Frustrating spins 1 on a triangular cupola

All 9 sites have spin s = 1. H = Σ J Sᵢ·Sⱼ over 15 bonds:
J = 1 on 1–2, 1–6, 1–7, 2–3, 3–4, 3–8, 4–5, 5–6, 5–9
J = x on 2–7, 4–8, 6–9, 7–8, 7–9, 8–9
As x rises from 0, bound the first point x* at which the ground state's total spin changes.

Bounds are rounded outwards (lower ones down, upper ones up), and the intercepts and slopes of the states' lines are rounded up. Percentages come from the printed bounds.

Write H = A + xB. For x ≤ 0, Lieb–Mattis applies to the sublattices {1,3,5} and {2,4,6,7,8,9}, of spins 3×1 = 3 and 6×1 = 6, so S = 3. Let E be the lowest energy with S = 3, and F that of the other 9 sectors. Certified diagonalization (0.4 s) gives, at x = 0:
S | multiplets | energy ≥ | slope ⟨B⟩ ≤
0 | 232 | −9.557 | −1.601
1 | 603 | −10.294 | −0.477
2 | 750 | −11.023 | 1.731
3 | 672 | −11.680 | 5.321
4 | 468 | −9.511 | 5.494
5 | 258 | −6.857 | 5.591
6 | 111 | −3.706 | 5.644
The 3 sectors left out have energy ≥ −0.011.

Split B into solvable pieces, with S(…) summing spins:
  S₇·S(2,8) ≥ −1×(2 + 1) = −3; likewise S₈·S(4,9) and S₉·S(6,7)
So B ≥ −3×3 = −9. By Weyl, F ≥ −11.023 − 9x while E's state at x = 0 gives E ≤ −11.679 + 5.321x, so x* ≥ 0.656/14.321 ≥ 0.0458.

E and F are concave, so they lie above their chords and below their states' lines ⟨A⟩ + x⟨B⟩. The spin holds while one of E's lines is under F's chords, and has changed once one of F's lines is under E's chords. A coarse scan first finds the spin changed at x = 0.5, so start there.
x = 0.5: E ≥ −9.328 with line −11.092 + 3.532x, and F ≥ −11.06 (S = 0) with line −9.125 − 3.868x.
  −11.679 + 5.321x minus F's chord is −0.656 at 0 and 2.0415 at 0.5, so x* ≥ 0.5×0.656/2.6975 ≥ 0.121.
  S = 2's line from x = 0, −11.022 + 1.731x, minus E's chord is 0.658 at 0 and −0.8285 at 0.5, so x* ≤ 0.5×0.658/1.4865 ≤ 0.222.
x = 0.2: E ≥ −10.647 with line −11.64 + 4.97x, and F ≥ −10.741 (S = 2) with line −10.965 + 1.129x.
  −11.64 + 4.97x minus F's chord is −0.617 at 0 and 0.095 at 0.2, so x* ≥ 0.2×0.617/0.712 ≥ 0.1733.
  −10.965 + 1.129x minus E's chord is 0.715 at 0 and −0.0922 at 0.2, so x* ≤ 0.2×0.715/0.8072 ≤ 0.1772.
x = 0.175: E ≥ −10.7716 with line −11.6513 + 5.0277x, and F ≥ −10.7692 (S = 2) with line −10.9782 + 1.1946x.
  [0, 0.175] is safe: at worst, at 0.175, −10.771 < −10.770.
  −11.6513 + 5.0277x minus F's chord is −0.0022525 at 0.175 and 0.09524 at 0.2, so x* ≥ 0.175 + 0.025×0.0022525/0.0974925 ≥ 0.1755.
  −10.9782 + 1.1946x minus E's chord is 0.002455 at 0.175 and −0.09228 at 0.2, so x* ≤ 0.175 + 0.025×0.002455/0.094735 ≤ 0.1757.

So 0.1755 ≤ x* ≤ 0.1757. The width is 0.11% of the lower end, and Weyl's bound reached 26% of that end. To first order in x, S = 2 would cross at (−11.023 + 11.68)/(5.321 − 1.731) ≈ 0.183. Classical spins start to cant near 0.153. Further diagonalization finds a ground state with S = 2 at x = 0.176; S = 0 at x = 0.5, 1, 1.5, 2, 3, 5 and 10.